Bottom of the lowest band, from local energies, in a tetragonal lattice with space group P4/mmm

A particle in the infinite continuum has H = −∇² + V, where

V = 0.3 C₁ + 0.3 C₂ + 0.2 C₃
C₁ = cos x + cos y
C₂ = cos z
C₃ = cos x cos z + cos y cos z

The coordinates are the phases bᵢ·r of the cell's reciprocal basis, so ∇² = ∂x² + ∂y² + 1.5∂z², with energies in units of ħ²b₁²/2m. Reciprocal vectors G = (h, j, l) have integer entries, and |G|² = h² + j² + 1.5l². Bound the least energy E₀, which is measured from V's mean.

Bounds are rounded outwards (lower ones down, upper ones up). Percentages come from the printed numbers.

Term by term V ≥ −(0.3×2 + 0.3×1 + 0.2×2) = −1.3, and subdividing the cell proves V ≥ v = −0.701. To improve on E₀ ≥ −0.701, write H = (∇ + ∇S)†·(∇ + ∇S) + ε, with S real and periodic. Here ε = V + ∇²S − |∇S|² is the local energy of exp(−S). The first term is nonnegative and annihilates exp(−S), so min ε ≤ E₀ ≤ max ε (Barta).

Build S from C₁, C₂ and C₃. Each symmetrized wave C below has −∇²C = tC, so its coefficient in ∇Cᵢ·∇Cⱼ is that in CᵢCⱼ times (tᵢ + tⱼ − t)/2.

wave | t | size at most
C₁ | 1 | 2
C₂ | 1.5 | 1
C₃ | 2.5 | 2
C₄ = cos x cos y | 2 | 1
C₅ = cos x cos y cos z | 3.5 | 1
C₆ = cos 2x + cos 2y | 4 | 2
C₇ = cos 2x cos z + cos 2y cos z | 5.5 | 2
C₈ = cos 2z | 6 | 1
C₉ = cos x cos 2z + cos y cos 2z | 7 | 2
C₁₀ = cos x cos y cos 2z | 8 | 1
C₁₁ = cos 2x cos 2z + cos 2y cos 2z | 10 | 2

C₁² = 1 + 2 C₄ + (1/2) C₆, so |∇C₁|² = 1 − (1/2) C₆
C₁C₂ = C₃, so ∇C₁·∇C₂ = 0
C₁C₃ = C₂ + 2 C₅ + (1/2) C₇, so ∇C₁·∇C₃ = C₂ − (1/2) C₇
C₂² = 1/2 + (1/2) C₈, so |∇C₂|² = 3/4 − (3/4) C₈
C₂C₃ = (1/2) C₁ + (1/2) C₉, so ∇C₂·∇C₃ = (3/4) C₁ − (3/4) C₉
C₃² = 1/2 + C₄ + (1/4) C₆ + (1/2) C₈ + C₁₀ + (1/4) C₁₁, so |∇C₃|² = 5/4 + (3/2) C₄ + (1/8) C₆ − (1/4) C₈ − (3/2) C₁₀ − (5/8) C₁₁

For S = s₁C₁ + s₂C₂ + s₃C₃, ε has mean −s₁² − 0.75 s₂² − 1.25 s₃², and its terms include C₁ times 0.3 − s₁ − 1.5 s₂s₃, C₂ times 0.3 − 1.5 s₂ − 2 s₁s₃ and C₃ times 0.2 − 2.5 s₃.

The coefficients 0.3, 0.2 and 0.08 would make ∇²S cancel V. Tuned for a term-by-term estimate, S = 0.28 C₁ + 0.17 C₂ + 0.08 C₃ gives
ε = −0.108075 − 0.0004 C₁ + 0.0002 C₂ − 0.0096 C₄ + 0.0384 C₆ + 0.0224 C₇ + 0.023275 C₈ + 0.0204 C₉ + 0.0096 C₁₀ + 0.004 C₁₁.
The waves add up to at most 0.2139 in size, so E₀ ≥ −0.322.

Tuned for the true minimum, S = 0.24 C₁ + 0.15 C₂ + 0.07 C₃ gives
ε = −0.0806 + 0.04425 C₁ + 0.0414 C₂ + 0.025 C₃ − 0.00735 C₄ + 0.0281875 C₆ + 0.0168 C₇ + 0.0181 C₈ + 0.01575 C₉ + 0.00735 C₁₀ + 0.0030625 C₁₁.
At (π/2, π/2, π/2), ε ≈ −0.149, and subdivision proves −0.159 ≤ ε ≤ 0.25 everywhere.

Since min ε is concave in S, it can be maximized numerically, and then proved by subdivision. The listed waves join S in order of their terms' sizes in the last ε above. The shortfall is measured from the upper end of −0.1056455 ≤ E₀ ≤ −0.1056454, which Ritz's method and a Schur complement give in 831 fully symmetric functions (the ground state is positive, so it has that symmetry).

waves in S | rounded coefficients of C₁, C₂, C₃ | E₀ ≥ | relative shortfall | time
C₁, C₂ and C₃ | 0.24, 0.15, 0.069 | −0.158 | 50% | 0.1 s
+ C₆, C₇ | 0.26, 0.15, 0.068 | −0.128 | 21% | 0.5 s
+ C₄, C₈, C₉ | 0.27, 0.16, 0.075 | −0.116 | 9.8% | 0.6 s
+ C₅, C₁₀, C₁₁ | 0.27, 0.16, 0.075 | −0.1136 | 7.5% | 0.8 s
+ 11 more from the previous row's ε | 0.28, 0.17, 0.077 | −0.1067 | 1.0% | 0.9 s
+ 22 more from the previous row's ε | 0.28, 0.17, 0.078 | −0.105695 | 0.047% | 1.7 s

The dual of the first row minimizes the energy over densities subject only to the uncertainty relation ⟨−∇²⟩ ≥ (1/4) ⟨C₁⟩²/⟨1 − (1/2) C₆⟩ and those for other mixtures of C₁, C₂ and C₃. These means are uncertified:

mean of | relaxed density | ground state
C₁ | −0.77 | −0.51
C₂ | −0.18 | −0.13
C₃ | 0.14 | −0.002
−∇² | 0.099 | 0.086

Second-order perturbation theory gives −0.3²×1/1 − 0.3²×(1/2)/1.5 − 0.2²×(1/2)/2.5 ≈ −0.1280, which is provably too low, by about 21% of |E₀|.